Ground state of 20 particles with the Coulomb repulsion 1/r on a hemisphere

20 identical classical particles lie on the part z ≥ 0 of the sphere ρ² + z² = 1 (ρ is the distance from the z axis). Each of the 190 pairs adds v = 1/r, with r the straight-line distance. Enclose the lowest energy E₀ over all configurations.

Bounds, including the cost of any other n, are rounded outwards (lower ones down, upper ones up). Gaps come from the printed bounds.

The tangent in r² at r = 1.45 gives v ≥ 1.0344 − 0.16401r² (rounded outwards). All points lie in a ball of squared radius 1, so Σ_pairs r² ≤ 400, and E₀ ≥ 130.9. A regular 20-gon at ρ = 1 has the distances 0.313, 0.618, 0.908, 1.176, 1.414, 1.618, 1.782, 1.902, 1.975, 2. Unrounded, they give v = 3.196, 1.618, 1.101, 0.8507, 0.7071, 0.6180, 0.5612, 0.5257, 0.5062, 0.5000, so E₀ ≤ 198.7.

The best of 600 numerical descents (point group C1), with its particles grouped by place on the meridian, and with distances and energies from the unrounded positions:
particles | ρ | z | azimuths φ (°) | nearest r | Σv within
1 | 0 | 1 | – | 0.831 | 0
7 | 0.757 | 0.654 | 18 69 121 172 224 275 327 | 0.656 | 21.3166
12 | 1 | 0 | 0 30 60 90 120 150 180 210 240 270 300 330 | 0.516 | 59.8077
Pairs between rows add 8.4099 (1 with 2), 8.4853 (1 with 3), 69.2163 (2 with 3). The total, verified and rounded up, gives E₀ ≤ 167.2358.

Let K(x, x′) = Σ_m K_m(s, s′) cos m(φ − φ′), s being the place on the meridian. If each K_m is a positive semidefinite form in a few functions of s, then Σ_ij K, with i = j included, is a sum of squares. Subtracting it and sharing the one-body terms among the pairs gives E₀ ≥ 190 min [v − 2K(x, x′) + W(x) + W(x′)] with W = −K(x, x)/19. With functions adapted to the trial configuration above, a semidefinite program picks K at sampled positions, and the minimum is then bounded rigorously on small cells that cover all positions. Its dual, the relaxed optimum, is a pair distribution that no configuration need have. The table gives its (uncertified) particle count and mean z in zones cut midway between the rows above. Gaps are relative to 20a|v′(a)| = 38.7, with a = 0.517 the median nearest distance.
functions for m = 0, 1, … | relaxed optimum | lower bound | gap | seconds
4 2 1 1 | 0.02 at 0.98, 4.81 at 0.81, 15.17 at ≈0 | 151.5 | 41% | 7.1
5 3 2 2 1 1 | 0.1 at 0.97, 5.78 at 0.76, 14.12 at ≈0 | 161.72 | 14% | 6.8
6 5 4 3 3 2 2 1 1 | 1.01 at 0.99, 6.4 at 0.67, 12.59 at ≈0 | 166.497 | 1.9% | 9.1
8 7 6 5 5 4 4 3 3 2 2 1 1 | 1 at 1, 6.68 at 0.66, 12.32 at ≈0 | 167.1849 | 0.13% | 14
11 9 9 8 7 7 6 6 5 5 4 4 3 3 2 1 1 | 1 at 1, 6.69 at 0.66, 12.31 at ≈0 | 167.1925 | 0.11% | 31

A harmonic costs nothing on a thin ring where its own sum vanishes. On the trial's largest row, the unrounded angles give Σ_ij cos m(φ − φ′) = 0, 1×10⁻⁶, 7×10⁻⁹, 0, 0.002, 0, 0.003, 0, 5×10⁻⁸, 2×10⁻⁵, 0, 143.98, 0, 6×10⁻⁵ for m = 1 to 14. Of the best kernel's gap of 0.0433 (with shares from unrounded values), 51% is the trial's Σ_ij K, led by m = 0 (49%). Passing from sampled positions to whole cells loses 21%, and the rest is pairs above the minimum.

The number n of particles with z > cos(25π/64) ≈ 0.337 is 8 in the trial and 7.69 in the best kernel's relaxed optimum. Once n is fixed, pairs with two, one or no particles there can have separate minima. For n = 8 a new kernel gives 28 × 0.89712513 + 96 × 0.88172375 + 66 × 0.87063212 ≥ 167.2267. One more kernel is made for n = 0 to 7 together and one for n = 9 to 20 together (69 s in all), and each n takes the best bound from any kernel, the earlier ones included:
n | E, at least
0 to 5 | 168.5441
6 | 167.9879
7 | 167.3712
8 | 167.2267
9 | 167.6632
10 | 168.3499
11 to 20 | 169.0319
Every ground state thus has n = 8, and any other n costs at least 0.13 more. In all, 167.2267 ≤ E₀ ≤ 167.2358, a gap of 0.024% against the tangent's 94%.